Bounds on ground-state correlations in the ionic Hubbard model on a chain with four-rings and four sites per cell at n = 1

Spin-½ electrons move on an infinite one-dimensional lattice with sites A, B, C and D in each cell. Each cell's bonds, with the far end's cell offset in brackets, are of two types:
  α: A–C, B–C, A–C(1), B–C(1)
  β: A–D, B–D
Coordination numbers are 3 for A and B, 4 for C, and 2 for D.

  H = −Σ_bonds t T_ij + Σ_sites [(U/2) q_i² + ε q_i],

with T_ij = Σ_σ (c†_iσ c_jσ + h.c.) and q_i = n_i − 1. Here t = 1 and U = 5; ε = −1 on A and B; ε = 1 on C and D. There is n = 1 electron per site, and e is the ground-state energy per site. What can be proved about ⟨q(A0)⟩ and ⟨q(D0)²⟩ and about other local means, in any ground state averaged over the translations and point symmetries of H? Sites are named by position, so B1 is site B of cell 1.

Bounds and proved ranges are rounded outwards (lower ends down, upper ends up). Percentages and ratios come from the printed numbers.

Averaging also over spin rotations changes none of the means bounded here. The state's expectation values (moments) have the given density, and obey four more kinds of constraint. Minimizing and maximizing a mean over all symmetric moments that do so is a semidefinite program, whose dual certifies the range.

Positivity: ⟨O†O⟩ ≥ 0 for every O on one bond, and for all linear combinations of the following. Operators are taken from windows: those of radius 0 to 3, counted in bonds, around the site D0 hold 1, 3, 5 and 9 sites. The largest supplies c_i; b_i. That of radius 2 supplies S_i; {n_i, n_i²}; c_i c_i; c†_i c_j; c_i c_j; q_i c_j; S_i c_j; c†_i c_j c_j; S_i S_j; S_i c_l; q_i c_l. Here a pair i, j is a bond; l is two bonds from i; b_iσ = (2n_i,−σ − 1)c_iσ; S is the spin. Adjoints and all spin components are included. Positivity is also imposed for all O on the sites A0 B0 C0 D0. These involve 746 moments and give e ≥ −0.6675.

Energy: a ground state lies below every trial state. Uncorrelated sites, filled at random so as to minimize just the on-site terms, have energy 0. A Hartree–Fock state (local spins up to 0.43, hardly any net spin) gives e ≤ −0.5530. Matrix-product states of bond dimension 16, 40 and 100 give e ≤ −0.6090, −0.6125 and −0.6131. So the moments' energy is held below −0.6131.

Stationarity: ⟨[H, O]⟩ = 0 for every number-conserving O. A search among O of low degree gave 25 independent equations with no new moments, raising the bound to −0.6593. Of six simple examples, the three most violated without stationarity follow. We write P_ij = c†_i↑ c†_i↓ c_j↓ c_j↑ + h.c., X_ij = Σ_σ (c†_iσ c_jσ + h.c.)(n_i,−σ − ½), Y_ij = Σ_σ (c†_iσ c_jσ + h.c.)(n_i,−σ − n_j,−σ)², S_ij = ½ c†_i σ c_j + h.c. (σ being the Pauli matrices) and R_kij = c†_k↑ c†_k↓ (c_i↓ c_j↑ + c_j↓ c_i↑) + h.c.
O = Σ_σ c†_iσ c_jσ − h.c., with i = D0, j = A0, gives after merging equivalent terms
  −2⟨q(A0)⟩ + 2⟨q(D0)⟩ − ⟨T(A0,B0)⟩ + 2⟨T(A0,D0)⟩ − 5⟨X(A0,D0)⟩ + 5⟨X(D0,A0)⟩ + 2⟨T(C0,D0)⟩ = 0.
From the best trial state's unrounded means these terms are about −0.146, −0.129, −0.146, 1.421, −0.420, −0.426 and −0.154, which cancel to three decimals. Without stationarity, the moments found at the lowest and highest ⟨q(A0)⟩ make it 1.66 and −1.09.
O = Σ_σ c†_iσ c_jσ − h.c., with i = C1, j = A1, gives after merging equivalent terms
  −2⟨q(A1)⟩ + 2⟨q(C1)⟩ − ⟨T(A1,B1)⟩ + 2⟨T(A1,C1)⟩ − 5⟨X(A1,C1)⟩ + 5⟨X(C1,A1)⟩ + ⟨T(C1,D1)⟩ + ⟨T(C1,C2)⟩ − ⟨T(A0,A1)⟩ − ⟨T(B0,A1)⟩ = 0.
From the best trial state's unrounded means these terms are about −0.1460, −0.1626, −0.1460, 1.1825, −0.3109, −0.3052, −0.0770, −0.0415, 0.0034 and 0.0034, with sum 0.0001. Without stationarity, the moments found at the lowest and highest ⟨q(A0)⟩ make it 1.60 and −1.02.
O = Σ_σ (n_i,−σ − ½) c†_iσ c_jσ − h.c., with i = A1, j = C1, gives after merging equivalent terms
  −1 + 2⟨q(A1)²⟩ + ⟨X(A1,B1)⟩ − ⟨q(A1) q(C1)⟩ + 4⟨S(A1)·S(C1)⟩ + 2⟨P(A1,C1)⟩ − 2⟨X(A1,C1)⟩ + 2.5⟨Y(A1,C1)⟩ + ⟨X(A0,A1)⟩ + ⟨X(B0,A1)⟩ − 0.5⟨q(A1) T(C1,D1)⟩ + 2⟨S(A1)·S(C1,D1)⟩ + ⟨R(A1,C1,D1)⟩ − 0.5⟨q(A1) T(C1,C2)⟩ + 2⟨S(A1)·S(C1,C2)⟩ + ⟨R(A1,C1,C2)⟩ = 0.
Without stationarity, the moments found at the lowest and highest ⟨q(A0)⟩ make it 0.15 and 0.30.

Stability: the state is a ground state of H − μN for some chemical potential μ, so ⟨O†[H − μN, O]⟩ ≥ 0. This is imposed for linear combinations of one-site operators from the window of radius 2. Since μ is unknown, they have to conserve N. For Hermitian O it is the sum rule ⟨[O, [H, O]]⟩ ≥ 0:
  O = q(A0) gives 2⟨T(A0,C0)⟩ + ⟨T(A0,D0)⟩ ≥ 0.

The table has the proved ranges as constraints are added, and then as some are weakened again.
constraints | ⟨q(A0)⟩ | ⟨q(D0)²⟩ | seconds
single bonds and energy | −0.506 to 0.791 | 0.000 to 1.000 | 0.1
positivity and energy | −0.017 to 0.182 | 0.026 to 0.294 | 8
+ stationarity | 0.046 to 0.137 | 0.073 to 0.216 | 8
+ stability | 0.046 to 0.137 | 0.073 to 0.216 | 8
all four, with the mean-field ceiling −0.5530 | 0.026 to 0.196 | 0.038 to 0.306 | 9
no energy ceiling | −0.612 to 0.638 | 0.000 to 1.000 | 8
no energy ceiling and no stability | −0.897 to 0.705 | 0.000 to 1.000 | 7
For ⟨q(A0)⟩, stationarity narrows the range by 54%. With no ceiling it is 14 times as wide, and there stability cuts 22% of the range. For ⟨q(D0)²⟩, stationarity narrows the range by 47%. With no ceiling it is 7.0 times as wide.

With all constraints, the proved ranges are these, beside uncertified values.
mean | bonds apart | proved range | best trial state | mean field
⟨q(A0)⟩ | 0 | 0.046 to 0.137 | 0.073 | 0.074
⟨q(C0)⟩ | 0 | −0.216 to −0.016 | −0.081 | −0.088
⟨q(D0)⟩ | 0 | −0.146 to −0.002 | −0.065 | −0.061
⟨q(D0)²⟩ | 0 | 0.073 to 0.216 | 0.133 | 0.132
⟨q(C0)²⟩ | 0 | 0.117 to 0.342 | 0.193 | 0.217
⟨q(A0)²⟩ | 0 | 0.138 to 0.231 | 0.162 | 0.175
⟨T(A0,D0)⟩ | 1 | 0.452 to 0.840 | 0.711 | 0.644
⟨T(A0,C0)⟩ | 1 | 0.502 to 0.744 | 0.591 | 0.594
⟨T(C0,C1)⟩ | 2 | −0.467 to 0.495 | −0.042 | −0.055
⟨S(A0)·S(C0)⟩ | 1 | −0.356 to −0.074 | −0.243 | −0.186
⟨S(A0)·S(D0)⟩ | 1 | −0.420 to −0.037 | −0.363 | −0.212
⟨S(A0)·S(B0)⟩ | 2 | −0.044 to 0.184 | 0.172 | 0.166
⟨S(C0)·S(C1)⟩ | 2 | −0.269 to 0.197 | 0.116 | 0.145
⟨q(A0) q(C0)⟩ | 1 | −0.108 to −0.016 | −0.045 | −0.051
⟨q(A0) q(D0)⟩ | 1 | −0.099 to −0.021 | −0.057 | −0.058
⟨q(C0) q(C1)⟩ | 2 | −0.128 to 0.128 | 0.001 | 0.003

The sign of the spin correlation is antiferromagnetic for ⟨S(A0)·S(C0)⟩ and ⟨S(A0)·S(D0)⟩, and left open for ⟨S(A0)·S(B0)⟩ and ⟨S(C0)·S(C1)⟩. The ranges prove, for instance, ⟨q(A0)⟩ > ⟨q(C0)⟩ and ⟨q(A0)⟩ > ⟨q(D0)⟩. They exclude none of the mean-field values. The energy itself is known to 7.5% of the 0.6131 gained over the uncorrelated sites: −0.6593 ≤ e ≤ −0.6131.